The scattering parameter of the potential e^(−r)/r^(3/2) in two dimensions, |m| = 1, bounded by its Born series

In the continuum in two dimensions, H = −∇² + g v(r) (ħ = 1, mass ½), with v(r) = e^(−r)/r^(3/2). At zero energy and |m| = 1 the radial function R approaches r − a/r. How tightly do N Born terms confine a at g = 5 and g = −3.2, and what changes with |m| = 2?

Bounds are rounded outwards (lower ones down, upper ones up), as is the limit on the eigenvalues x, but coefficients in formulas go to the nearest. Percentages, except shares of μ, come from the printed numbers.

In the Born series a = m₀g − m₁g² + m₂g³ − …, each order inserts v and the zero-energy Green function min(r, s)/(2 max(r, s)) once more. Piecewise Taylor polynomials enclose these nested integrals in 0.8 s:

m₀ = ∫ r³ v dr/2 = 3√π/8 ≈ 0.6646702
m₁ ≈ 0.08904862, m₂ ≈ 0.01955134, m₃ ≈ 0.004988306, m₄ ≈ 0.001350083, m₅ ≈ 0.0003750220, m₆ ≈ 0.0001054477

These are moments of a positive measure μ on the eigenvalues x of the Birman–Schwinger kernel K = √v (−∇²)⁻¹ √v, and a = ∫ g dμ/(1 + gx). Here Tr K = √π/2 ≈ 0.88623 and Tr K³ ≈ 0.027187, which exceeds each x³, so 0 < x < 1/3.3. For g > −3.3, Jensen's inequality for dμ shows that 0.664670g/(1 + 0.133974g) is below a for repulsion and above it for attraction. For x dμ it gives a ≤ 0.664670g − 0.0890486g²/(1 + 0.219558g). For (1 − 3.3x)dμ, whose mean is (m₁ − 3.3m₂)/(m₀ − 3.3m₁) ≈ 0.0661504, it gives a ≥ 0.474361g/(1 + 0.0661504g) + 0.190309g/(1 + 10g/33). With m₀m₂ − m₁² ≈ 0.0050655, m₀m₃ − m₁m₂ ≈ 0.0015746 and m₁m₃ − m₂² ≈ 0.000061947, the two-point Gauss rule sharpens the first formula to (0.664670g + 0.117556g²)/(1 + 0.310837g + 0.0122291g²). Decimals are shown rounded, while these formulas, the Born sums and the bounds use unrounded ones. The tables use such rules for N moments, fixing nodes at the ends of the range as needed (Radau, Lobatto), and gaps are relative to a as found by direct integration.

At g = 5 the series diverges, its radius being below m₁/m₂ ≈ 4.555:
N | Born sum | lower | upper | gap
1 | 3.323 | 1.32 | 3.33 | 91%
2 | 1.097 | 1.99 | 2.44 | 20%
3 | 3.541 | 2.160 | 2.263 | 4.7%
4 | 0.4234 | 2.189 | 2.212 | 1.0%
5 | 4.642 | 2.1970 | 2.2020 | 0.23%
6 | −1.217 | 2.19956 | 2.20061 | 0.048%
7 | 7.021 | 2.19971 | 2.199873 | 0.0074%
Direct integration (uncertified) gives 2.199832, so the upper bound has 53% of the slack at N = 4.

At g = −3.2 the sector has no bound state, since 3.2 < 3.3:
N | Born sum | lower | upper | gap
1 | −2.127 | −70.2 | −2.12 | 751%
2 | −3.039 | −32.3 | −3.72 | 315%
3 | −3.679 | −22.1 | −5.19 | 187%
4 | −4.203 | −18.76 | −7.07 | 129%
5 | −4.656 | −16.45 | −8.34 | 89%
6 | −5.058 | −14.14 | −8.91 | 58%
7 | −5.421 | −11.20 | −9.039 | 24%
Direct integration (uncertified) gives −9.063, so the four-term sum misses by 54% and the Gauss rule by 22%.

With |m| = 2, R approaches r² − a/r²:
m₀ = ∫ r⁵ v dr/4 = 105√π/64 ≈ 2.907932
m₁ ≈ 0.03854386, m₂ ≈ 0.001499963, m₃ ≈ 0.00008528717
Now Tr K = √π/4 ≈ 0.44311 and Tr K³ ≈ 0.00095243, so 0 < x < 1/10.1. For g > −10.1, 2.77938g/(1 + 0.00928844g) + 0.128550g/(1 + 10g/101) ≤ a ≤ 2.90793g − 0.0385439g²/(1 + 0.0389157g). At g = 5 that is 13.710 ≤ a ≤ 13.7331, around the integrated 13.72348, a gap of 0.17% instead of 4.7%. The Gauss rule (2.90793g + 0.153752g²)/(1 + 0.0661281g + 0.000360692g²) gives a ≥ 13.72250. Numerically, the largest x is 1/11.69 instead of 1/3.515, and its share of μ 2.5% instead of 30%.